The best shape of cluster for the t–J model on the honeycomb lattice with second-neighbour bonds at n = 1/4

Spin-½ electrons move on an infinite two-dimensional lattice with sites A and B in each cell, and the operators c are projected so that no site is doubly occupied. Each cell's bonds, with the far end's cell offset in brackets, are of two types:
  α (first neighbours): A–B, B–A(1,0), B–A(0,1), with t = −1, J = 0.5
  β (second neighbours): A–A(1,0), B–B(1,0), A–A(0,1), B–B(0,1), A–A(1,−1), B–B(1,−1), with t = 0.2, J = 0.02
Each site has nine bonds.

  H = Σ_bonds [−t T_ij + J(S_i·S_j − (1/4) n_i n_j)],

with T_ij = Σ_σ (c†_iσ c_jσ + h.c.), n_i = n_i↑ + n_i↓ and S_i the spin at i. There are n = 1/4 electrons per site, or 1/2 per cell, and e is the ground-state energy per site.

Which of these clusters of eight sites gives the highest lower bound on e? Sites are named by position, so B10 is site B of cell (1,0).
  (a) A01 B01 B10 A11 A12 B20 A21 B30
  (b) A01 B01 B02 B10 B11 B12 B20 B21
  (c) A01 B01 A02 B02 A03 B10 B11 B20
  (d) A01 B01 A02 B02 A10 B10 B11 B12
  (e) A00 A01 B01 A10 B10 A11 A12 A21
  (f) A01 B01 A02 A10 B10 A11 A12 A21
  (g) A00 B00 A01 B01 A02 A10 B10 A11
  (h) A00 B00 A01 B01 A10 B10 A11 B11
  (i) A01 B01 A02 B02 B10 A11 B11 A12

Bounds are rounded outwards (lower ones down, upper ones up). Gaps come from the printed numbers.

Averaging a ground state over the lattice's symmetries keeps its energy and gives equivalent terms equal means. All sites are equivalent. So if a cluster operator h has the same total coefficient, for each type of term, as one cell of H − μ Σ n_i, then 2e − 0.5μ = ⟨h⟩, which is at least the lowest level λ of h over all sectors of particle number and Sᶻ. Each bound has its own best μ, and a cluster's means refer to a mixture of the lowest states of h with the right density. A cell has three α bonds and six β bonds, so with the sites numbered as listed, equal weights are:
cluster | bonds | shape | weight of a bond (α, β) | of a site
(a) | α 12 24 34 67, β 14 23 36 45 47 57 68 | three triangles, 4-ring, one dangling site | 3/4, 6/7 | 1/4
(b) | α 12, β 23 24 25 35 36 45 47 56 57 58 68 78 | six triangles, one dangling site | 3, 1/2 | 1/4
(c) | α 12 23 34 45, β 13 24 26 27 35 47 67 68 78 | six triangles | 3/4, 2/3 | 1/4
(d) | α 12 23 34 56, β 13 15 24 26 27 47 48 67 78 | five triangles, 4-ring | 3/4, 2/3 | 1/4
(e) | α 23 36 45 56, β 12 14 24 26 35 46 67 68 78 | six triangles | 3/4, 2/3 | 1/4
(f) | α 12 23 26 45 56, β 13 14 16 25 36 37 46 67 68 78 | nine triangles | 3/5, 3/5 | 1/4
(g) | α 12 23 26 34 45 48 67 78, β 13 16 24 27 35 36 38 47 58 68 | 14 triangles | 3/8, 3/5 | 1/4
(h) | α 12 23 25 34 47 56 67 78, β 13 15 24 26 35 37 46 48 57 68 | 14 triangles | 3/8, 3/5 | 1/4
(i) | α 12 23 26 34 48 56 67 78, β 13 16 24 25 27 36 38 47 57 68 | 14 triangles | 3/8, 3/5 | 1/4

Upper bounds come from trial states. Uncorrelated sites, filled at random, have energy about −0.0127. A Fermi sea with one fixed spin direction on each site (a net spin of 0.12 per site) gives e ≤ −0.6453. Separate strips holding 13/18 of the bonds, in matrix-product states of bond dimension 120, give e ≤ −0.6642. A gap is the distance from a lower bound to −0.6642, relative to the energy −0.0127 + 0.6642 = 0.6515 gained over the uncorrelated sites.

Each bound is at its best μ. N lists the particle numbers in one optimal mixture, with uncertified probabilities.
cluster | equal weights | optimized weights | gap | N | seconds
(a) | −1.1369 | −0.9454 | 43% | 1 (0.03), 2 (0.94), 3 (0.03) | 2
(b) | −1.6672 | −0.9908 | 50% | 1 (0.04), 2 (0.92), 3 (0.03), 4 (0.01) | 2
(c) | −1.1852 | −0.9436 | 43% | 1 (0.017), 2 (0.966), 3 (0.017) | 3
(d) | −1.1031 | −0.9450 | 43% | 1 (0.017), 2 (0.966), 3 (0.017) | 3
(e) | −1.2112 | −0.9401 | 42% | 1 (0.013), 2 (0.977), 3 (0.008), others (0.002) | 1
(f) | −1.1204 | −0.9345 | 41% | 2 (0.998), others (0.002) | 6
(g) | −0.9775 | −0.9341 | 41% | 2 (0.999), others (0.001) | 2
(h) | −0.9777 | −0.9354 | 42% | 2 | 1
(i) | −0.9792 | −0.9333 | 41% | 2 | 1

Cluster (i) is best after optimization, while with equal weights (g) is best. Reweighting helps (b) most, by 0.6764.

The weights of (b), at μ = −3.52, round to
  h = 3 T_12 − 0.58(T_23 + T_24)/2 − 0.59 T_25 + 0.19(T_35 + T_45)/2 − 0.05(T_36 + T_47)/2 − 0.12(T_56 + T_57)/2 − 0.08 T_58 + 0.03(T_68 + T_78)/2 + 1.5 S_1·S_2 − 0.07(S_2·S_3 + S_2·S_4)/2 + 0.34 S_2·S_5 − 0.03(S_3·S_5 + S_4·S_5)/2 + 0.03(S_3·S_6 + S_4·S_7)/2 − 0.36(S_5·S_6 + S_5·S_7)/2 + 0.08 S_5·S_8 + 0.13(S_6·S_8 + S_7·S_8)/2 − 0.375 n_1 n_2 − 0.92(n_2 n_3 + n_2 n_4)/2 − 0.45 n_2 n_5 + 0.95(n_3 n_5 + n_4 n_5)/2 + 0.02(n_3 n_6 + n_4 n_7)/2 + 0.14(n_5 n_6 + n_5 n_7)/2 + 0.19 n_5 n_8 + 0.04(n_6 n_8 + n_7 n_8)/2 + 2.79 n_1 + 3.88 n_2 + 0.17(n_3 + n_4)/2 + 0.2 n_5.
With 0, 1, 2, … electrons the lowest levels are about 0.00, −0.222, −0.223, −0.223, −0.220, −0.194, −0.13, 1.02, 5.31. The proved minimum gives e ≥ [−0.2234 − 3.52 × 0.5]/2 = −0.9917. A separate certificate, not shown, has less rounded coefficients, and its own minimum over all particle numbers gives −0.9908.

For (i), at μ = −3.07, h is the sum over rows of the coefficient times the average of the operators.
operators | equal share | mean at equal shares (uncertified) | optimized coefficient, rounded
T_ij on α bonds, total 3:
  T_12, T_56 | 1/4 | −0.39 | 1.19
  T_23, T_67 | 1/4 | −0.52 | 1.19
  T_26 | 1/8 | −0.55 | 0.74
  T_34, T_78 | 1/4 | −0.47 | 0
  T_48 | 1/8 | −0.46 | −0.12
T_ij on β bonds, total −1.2:
  T_13, T_57 | 1/5 | 0.34 | 0.68
  T_16, T_25 | 1/5 | 0.36 | −0.2
  T_24, T_68 | 1/5 | 0.46 | −1.48
  T_27, T_36 | 1/5 | 0.46 | −0.2
  T_38, T_47 | 1/5 | 0.44 | 0
S_i·S_j on α bonds, total 1.5:
  S_1·S_2, S_5·S_6 | 1/4 | −0.01 | 1.98
  S_2·S_3, S_6·S_7 | 1/4 | −0.03 | 0.78
  S_2·S_6 | 1/8 | −0.05 | −0.59
  S_3·S_4, S_7·S_8 | 1/4 | −0.02 | −0.03
  S_4·S_8 | 1/8 | −0.01 | −0.64
n_i n_j on α bonds, total −0.375:
  n_1 n_2, n_5 n_6 | 1/4 | 0.01 | 0.48
  n_2 n_3, n_6 n_7 | 1/4 | 0.05 | −0.42
  n_2 n_6 | 1/8 | 0.07 | −0.325
  n_3 n_4, n_7 n_8 | 1/4 | 0.03 | −0.02
  n_4 n_8 | 1/8 | 0.02 | −0.09
S_i·S_j on β bonds, total 0.12:
  S_1·S_3, S_5·S_7 | 1/5 | −0.01 | 0
  S_1·S_6, S_2·S_5 | 1/5 | −0.02 | 0.05
  S_2·S_4, S_6·S_8 | 1/5 | −0.04 | 0.15
  S_2·S_7, S_3·S_6 | 1/5 | −0.05 | −0.08
  S_3·S_8, S_4·S_7 | 1/5 | −0.03 | 0
n_i n_j on β bonds, total −0.03:
  n_1 n_3, n_5 n_7 | 1/5 | 0.02 | 1.2
  n_1 n_6, n_2 n_5 | 1/5 | 0.02 | 0.47
  n_2 n_4, n_6 n_8 | 1/5 | 0.06 | −2.07
  n_2 n_7, n_3 n_6 | 1/5 | 0.07 | 0.37
  n_3 n_8, n_4 n_7 | 1/5 | 0.04 | 0
n_i, total 6.14:
  n_1, n_5 | 1/4 | 0.13 | 0.36
  n_2, n_6 | 1/4 | 0.34 | 4.36
  n_3, n_7 | 1/4 | 0.28 | 0.35
  n_4, n_8 | 1/4 | 0.25 | 1.07
The levels are about 0.00, −0.305, −0.332, −0.333, −0.304, 0.03, 0.86, 2.23, 3.97. The proved minimum gives e ≥ [−0.3329 − 3.07 × 0.5]/2 ≥ −0.9340. A separate certificate with less rounded coefficients gives −0.9333. Equal weights let ⟨n_2⟩ exceed ⟨n_1⟩ by 0.21, and the optimum brings both to about 0.25.

The gap 0.2691 of (i) splits among the terms of H by the difference of their uncertified means:
term | coefficient per site | mean in the bound | in the best trial state | part of the gap
T_ij on α bonds | 1.5 | −0.436 | −0.347 | 0.134
T_ij on β bonds | −0.6 | 0.423 | 0.209 | 0.128
S_i·S_j on α bonds | 0.75 | −0.023 | −0.014 | 0.007
Three smaller terms, not listed, make up 0.0001.

Two shapes can share H, each adding its own λ. Pairing (i) with (g) gives −0.9332, and pairing it with (a), (b), (c), (d), (e), (f) or (h) gains nothing at this precision.

Result: −0.9332 ≤ e ≤ −0.6642, a gap of 41%. The lower bound comes from pairing (i) with (g), by a separate certificate that is not shown. The best mean-field energy found, −0.6453, is too high by 0.0189 to 0.2879.

With J set to zero, the optimized bounds become (a) −0.9336, (b) −0.9947, (c) −0.9301, (d) −0.9334, (e) −0.9257, (f) −0.9149, (g) −0.9114, (h) −0.9148 and (i) −0.9105, so the lead is unchanged.